Four electrons on a ring with a barrier

Four electrons (ħ = m = 1) move in the continuum on a ring of circumference 6, with −3 ≤ x ≤ 3, in the potential v(x) = χ[−0.25, 0.25], where χ is 1 on its interval and 0 elsewhere. They have the softened Coulomb repulsion w(r) = 2/√(r² + 0.0625) along the chord r = (6/π)|sin(πΔx/6)|. E is the lowest singlet without flux. What does a flux Φ of half a quantum do?

Bounds, including those on w and one-electron levels, are rounded outwards (lower ones down, upper ones up). Gaps come from the printed numbers.

The lowest one-electron levels are:
Φ | orbital | free wavenumber | energy to first order in v | certified at least
0 | 1 | 0 | 0 + 0.083 | 0.057
0 | 2, 3 | ±(1/3)π | 0.548 + 0.083 ± 0.080 | 0.551, 0.704
0 | 4, 5 | ±(2/3)π | 2.193 + 0.083 ± 0.069 | 2.207, 2.351
½ | 1, 2 | ±(1/6)π | 0.137 + 0.083 ± 0.082 | 0.137, 0.269
½ | 3, 4 | ±(1/2)π | 1.234 + 0.083 ± 0.075 | 1.241, 1.394
Dropping w gives E ≥ 2 × 0.057 + 2 × 0.551 = 1.216, and w ≥ w(6/π) ≥ 1.038 for each of six pairs raises that to 7.444.

A preliminary trial state gives E ≤ 11.8. Bazley's inequality w ≥ P[P(w + c)⁻¹P]⁻¹P − c holds for any projection P and shift c > 0. If P keeps the orbital products with energy under the cutoff 11.8 + 6c, all others stay at or above 11.8, and a finite matrix gives the bound. Projected singly, the pairs in the orbitals (1,1,2,2), even or odd under exchange, would trade means for harmonic means:
pair | number | ⟨w⟩ | 1/⟨1/(w + 1)⟩ − 1
(1,1) even | 1 | 2.366 | 1.793
(1,2) odd | 3 | 2.295 − 1.003 ≈ 1.292 | 1.237
(1,2) even | 1 | 2.295 + 1.003 ≈ 3.298 | 2.541
(2,2) even | 1 | 2.568 | 1.831
First order is about 1.216 + 2.366 + 3 × 1.292 + 3.298 + 2.568 ≈ 13.324. The cutoff 17.8 keeps 412 singlets and gives 11.685. The best trial state's main configurations in the first eight orbitals have these uncertified weights.
orbitals | energy | in that matrix's lowest state | in the best trial state
(1,1,2,2) | 2 × 0.057 + 2 × 0.551 = 1.216 | 0.5423 | 0.5350
(2,2,3,3) | 2 × 0.551 + 2 × 0.704 = 2.510 | 0.1847 | 0.1832
(1,2,3,4) | 0.057 + 0.551 + 0.704 + 2.207 = 3.519 | 0.0799 | 0.0821
(1,2,2,3) | 0.057 + 2 × 0.551 + 0.704 = 1.863 | 0.0448 | 0.0443
(1,1,4,4) | 2 × 0.057 + 2 × 2.207 = 4.528 | 0.0312 | 0.0323
(1,2,2,5) | 0.057 + 2 × 0.551 + 2.351 = 3.510 | 0.0308 | 0.0314
(1,1,5,5) | 2 × 0.057 + 2 × 2.351 = 4.816 | 0.0222 | 0.0230
all others | – | 0.0641 | 0.0687

Rayleigh–Ritz gives upper bounds, and gaps are relative to w's effect, 10.5.
c | cutoff | states | lower | upper | gap | time
1 | 17.8 | 412 | 11.685 | 11.723 | 0.36% | 0.13 s
3 | 29.8 | 1156 | 11.7072 | 11.7166 | 0.090% | 0.86 s
At the fixed cutoff 17.8, c = 0.05 gives 11.674, c = 0.5 gives 11.680, c = 1 gives 11.685 and c = 1.1 gives only the omitted states' 17.8 − 6 × 1.1 = 11.2. Altogether 11.7072 ≤ E ≤ 11.7166.

The same method encloses the other states.
state | bound without w | main orbitals and weight | lower | upper | minus E
lowest triplet at Φ = 0 | 1.369 | (1,1,2,3), 78% | 11.5141 | 11.5231 | [−0.2025, −0.1841]
lowest quintet at Φ = 0 | 3.519 | (1,2,3,4), 98% | 12.5283 | 12.5298 | [0.8117, 0.8226]
lowest singlet at Φ = ½ | 0.812 | (1,1,2,2), 75% | 11.2899 | 11.2988 | [−0.4267, −0.4084]
lowest triplet at Φ = ½ | 1.784 | (1,2,2,3), 43% | 11.8698 | 11.8782 | [0.1532, 0.1710]
lowest quintet at Φ = ½ | 3.041 | (1,2,3,4), 98% | 12.0695 | 12.0710 | [0.3529, 0.3638]
The flux lowers the ground state by between 0.2153 and 0.2332. The ground state is a triplet at Φ = 0 and a singlet at Φ = ½.

Other repulsions give:
w | ground state at Φ = 0 | at Φ = ½ | shift
0.2/√(r² + 0.0625) | singlet [2.4016, 2.4036] | singlet [1.9718, 1.9737] | [−0.4318, −0.4279]
0.5/√(r² + 0.0625) | triplet [4.069, 4.081] | singlet [3.6418, 3.6490] | [−0.4392, −0.4200]
1/√(r² + 0.0625) | triplet [6.634, 6.656] | singlet [6.287, 6.314] | [−0.369, −0.320]
3/√(r² + 0.0625) | triplet [16.143, 16.167] | singlet [15.998, 16.016] | [−0.169, −0.127]